Rydberg blockade on a king's graph with vacancies (20 atoms), at detuning Δ = 1

20 atoms sit on a square grid of spacing 1 (dots are empty):
  .  1  .  2  3  4
  5  6  7  .  .  .
  .  8  9  . 10 11
  .  . 12 13 14 15
  . 16  . 17  . 18
 19 20  .  .  .  .
A radius of 1.6 blockades 35 pairs. No such pair may be doubly excited. In units of half the Rabi frequency, H = −Σ σˣᵢ − Δk on the allowed configurations, where k counts excited atoms and Δ = 1. Bound the lowest energy E₀.

Bounds, including those on Hψ/ψ, ⟨k⟩ and the cliques' levels, are rounded outwards (lower ones down, upper ones up). Widths come from the printed bounds.

Keeping the blockade only inside the cliques {1,5}, {2}, {3,4}, {6,7,8,9}, {10,11,14,15}, {12,13,17}, {16,19,20}, {18} enlarges the space, which can only lower the energy. Each clique is then a superatom whose drive grows as √size, with lowest level −(1 + √(1 + 4×4))/2 > −2.562, −(1 + √(1 + 4×3))/2 > −2.303, −(1 + √(1 + 4×2))/2 = −2 and −(1 + √(1 + 4×1))/2 > −1.619, so E₀ ≥ −2×2.562 − 2×2.303 − 2×2 − 2×1.619 = −16.968.

Off-diagonal elements are ≤ 0, so E₀ ≥ min Hψ/ψ for any ψ > 0 (Barta). The N(k) configurations with k excitations leave at most F(k) atoms free to be excited. Take ψ = 0.83ᵏ. Then Hψ/ψ (last column) is lowest for an excited set that leaves the most free:
k | N | such a set | its free atoms | F | −k/0.83 − k − 0.83F ≥
0 | 1 | {} | {1…20} | 20 | −16.6
1 | 20 | {4} | {1,2,5…20} | 18 | −17.15
2 | 155 | {2,4} | {1,5,6,8…20} | 16 | −17.69
3 | 599 | {1,2,4} | {8…20} | 13 | −17.41
4 | 1239 | {2,4,11,18} | {1,5,6,8,9,12,13,16,17,19,20} | 11 | −17.95
5 | 1373 | {1,2,4,11,18} | {8,9,12,13,16,17,19,20} | 8 | −17.67
6 | 783 | {1,2,4,8,11,18} | {13,16,17,19,20} | 5 | −17.38
7 | 213 | {1,2,4,8,10,17,18} | {16,19,20} | 3 | −17.93
8 | 21 | {1,2,4,8,10,16,17,18} | {} | 0 | −17.64
So this ψ gives E₀ ≥ −17.95. From above, ψ = 0.95ᵏ weights the rows by N×0.9025ᵏ ≈ 1, 18.1, 126, 440, 822, 822, 423, 104, 9.24. The unrounded weights give ⟨k⟩ ≥ 4.457, so E₀ ≤ −(1 + 2/0.95)⟨k⟩ ≤ −13.84.

Now let ψ be any function of k. Barta gives E₀ ≥ −17.66 if every ratio r(k) = ψ(k+1)/ψ(k) has F(k)r(k) ≤ 17.66 − k − k/r(k−1). Rounding each down:
  r(0) = 17.66/20 → 0.883
  r(1) = (17.66 − 1 − 1/0.883)/18 → 0.862
  r(2) = (17.66 − 2 − 2/0.862)/16 → 0.833
  r(3) = (17.66 − 3 − 3/0.833)/13 → 0.85
  r(4) = (17.66 − 4 − 4/0.85)/11 → 0.814
  r(5) = (17.66 − 5 − 5/0.814)/8 → 0.814
  r(6) = (17.66 − 6 − 6/0.814)/5 → 0.857
  r(7) = (17.66 − 7 − 7/0.857)/3 → 0.83
and finally 17.66 − 8 − 8/0.83 ≈ 0.021 ≥ 0. This is a tridiagonal eigenproblem with squared off-diagonals (k+1)F(k) = 20, 36, 48, 52, 55, 48, 35, 24. Rayleigh's upper bound replaces F(k) by its mean (k+1)N(k+1)/N(k), giving 20, 2²×155/20 ≈ 31.0, 3²×599/155 ≈ 34.8, 4²×1239/599 ≈ 33.1, 5²×1373/1239 ≈ 27.7, 6²×783/1373 ≈ 20.5, 7²×213/783 ≈ 13.3, 8²×21/213 ≈ 6.31.

Barta's and Rayleigh's bounds, each optimized separately, with parameters counted after symmetry and widths relative to the 6.8737 that driving provably gains below −8:
  ψ(k), from the two tridiagonal eigenvalues (8 parameters): [−17.6555, −13.9085], 55%
  a factor per excited atom (19 parameters, 0.1 s): [−16.1466, −14.8329], 19%
  × a function of k (26 parameters, 0.1 s): [−15.9649, −14.8367], 16%
  × a factor per free atom (41 parameters, 2 s): [−15.0640, −14.8709], 2.8%
  × pair factors at distance 2 in the blockade graph (67 parameters, 5 s): [−14.9587, −14.8722], 1.3%
  eigenvector (all 4404 configurations): [−14.8738, −14.8737]

Elsewhere ψ(k) gives [−4.49, −4.09] at Δ = −4, [−13.05, −10.24] at Δ = 0, [−23.33, −19.32] at Δ = 2 and [−161.19, −160.31] at Δ = 20. For large Δ the ends approach −8Δ − 24/Δ and −8Δ − 6.31/Δ.